Density-matrix conditions for [4]radialene in the Pariser–Parr–Pople model

The molecule is C₈H₈, with the SMILES C=C1C(=C)C(=C)C1=C. Its eight carbons, numbered in that order, have one π orbital each, and the eight bonds are 1–2–3–4, 5–6, 7–8, 2–7, 3–5 and 5–7. The Hamiltonian is H = −Σ tᵢⱼhᵢⱼ + U Σ nᵢ↑nᵢ↓ + Σ Vᵢⱼ(nᵢ − 1)(nⱼ − 1), where hᵢⱼ = Σσ (c†ᵢσ cⱼσ + h.c.) hops along a bond. The hopping tᵢⱼ is 2.2 eV on 2–3, 2–7, 3–5 and 5–7, and 2.6 eV on the other bonds, with U = 8 eV. The geometry is idealized as flat, with bonds of 1.4 Å, regular rings and radial bonds from the rings. The last sum has each pair of atoms once. At r Å apart, Vᵢⱼ is the screened form U/(2√(1 + 0.6117r²)) rounded to 0.01 eV, which at the shortest distances gives 2.70 eV at 1.40 Å, 2.17 eV at 1.98 Å and 1.77 eV at 2.59 Å.

We bound E₀, the lowest energy of this finite lattice model with eight π electrons and any spin, by minimizing ⟨H⟩ under conditions that every two-electron density matrix obeys. The dual solutions are verified in interval arithmetic.

Bounds are rounded outwards (lower ones down, upper ones up). Gaps, gains and their percentages come from the printed numbers.

The Hückel levels are ±5.606, ±2.600 (twice) and ±1.206 eV, so eight free electrons close a shell below a gap of 2.412 eV. The best determinant found, which breaks spin symmetry with |n↑ − n↓| up to 0.54, gives E₀ ≤ −13.427 eV and a Lanczos vector of spin 0 over 4900 determinants gives E₀ ≤ −15.358 eV, a correlation energy of 1.931 eV.

Averaged over spin rotations and the eight permutations of the atoms that preserve H, the one- and two-electron density matrices have 189 distinct entries, which fix ⟨H⟩ and are tied by ⟨Σnᵢ⟩ = 8 and ⟨c†c(Σnᵢ − 8)⟩ = 0. Condition D asks for ⟨A†A⟩ ≥ 0 for every combination A of products cc, which gives blocks of 36 singlet and 28 triplet pairs. Alone, it lets all 28 electron pairs take the ground state of two electrons with the one-body terms divided by 7, after the products of charges are expanded. That energy is at least −3.4477 eV for a singlet and −3.3066 eV for a triplet, so E₀ ≥ 53.52 + 28×(−3.4477) = −43.0156 eV. This puts 6.01 electrons in one orbital.

Q does the same for c†c†, and G for c†c less a constant, with 64 charge and 64 spin operators. T1 and T2 ask for ⟨A†A + AA†⟩ ≥ 0 with A made of ccc or of c†cc, in which three-electron terms cancel; T2 has 512 spin-½ and 224 spin-3/2 operators. Symmetry splits the blocks further.

conditions | largest block | seconds | E₀ ≥ | gap/correlation energy
DQ | 12 | 0.1 | −17.139 | 92%
DG | 16 | 0.4 | −15.615 | 13%
DQG | 16 | 0.5 | −15.564 | 11%
DQG + T1 | 42 | 1.3 | −15.412 | 2.8%
DQG + T2 terms within a bond | 16 | 0.5 | −15.564 | 11%
DQG + T2 terms on any two atoms | 44 | 0.8 | −15.439 | 4.2%
DQG + T1 + T2 | 128 | 9.4 | −15.382 | 1.2%

The optima found violate the missing conditions by these lowest eigenvalues, for A with a unit vector of coefficients over distinct products of spin orbitals.

optimum | Q (singlet, triplet) | G (charge, spin) | T1 (spin ½, 3/2) | T2 (spin ½, 3/2)
D | −2.5, −2.5 | −6.8, −18 | −3.0, −3.0 | −18, −18
DQ | imposed | −0.59, −0.24 | −0.11, −0.069 | −0.58, −0.27
DG | −0.029, −0.0035 | imposed | −0.039, −0.015 | −0.056, −0.032
DQG | imposed | imposed | −0.027, −0.012 | −0.046, −0.026
DQG + T1 | imposed | imposed | imposed | −0.0049, −0.0016

A most violated T2 operator at the DQG optimum has 0%, 28% and 72% of its weight on one, two and three atoms. Of the 0.182 eV that T1 and T2 gain together, T1 alone brings 84% and T2 within bonds 0%. Taking one block out of DQG lowers its unrounded bound (in eV) by 0.817 for G's charge block, 0.261 for G's spin block, 0.047 for D's singlets and 0.047 for Q's singlets, and by under 0.001 for D's triplets or Q's triplets. Some of the uncertified optimal moments compare with the symmetry-averaged trial state's as follows.

moment | DQ | DQG | all five | trial state
⟨n₁↑n₁↓⟩ | 0.110 | 0.131 | 0.136 | 0.137
⟨n₂↑n₂↓⟩ | 0.118 | 0.158 | 0.165 | 0.166
⟨h₁₂⟩ | 1.668 | 1.574 | 1.614 | 1.622
⟨h₂₃⟩ | 0.554 | 0.614 | 0.580 | 0.573
⟨S₁·S₂⟩ | −0.645 | −0.439 | −0.446 | −0.448
⟨S₂·S₃⟩ | −0.104 | −0.079 | −0.062 | −0.059
natural occupation 3 | 1.917 | 1.888 | 1.894 | 1.896
natural occupation 4 | 1.917 | 1.789 | 1.817 | 1.826
natural occupation 5 | 0.083 | 0.211 | 0.183 | 0.174
natural occupation 6 | 0.083 | 0.112 | 0.106 | 0.104

As the electron number N varies, the first three rungs give these lower bounds.

N | best determinant | trial spin | E₀ ≤ | DQ | DG | DQG | last gap/correlation energy
6 | −14.112 | 0 | −15.426 | −17.026 | −15.822 | −15.692 | 20%
7 | −15.080 | 1/2 | −16.590 | −18.477 | −17.225 | −17.056 | 31%
8 | −13.427 | 0 | −15.358 | −17.139 | −15.615 | −15.564 | 11%
9 | −7.080 | 1/2 | −8.590 | −10.477 | −9.645 | −9.056 | 31%
10 | 1.888 | 0 | 0.574 | −1.026 | −0.691 | 0.308 | 20%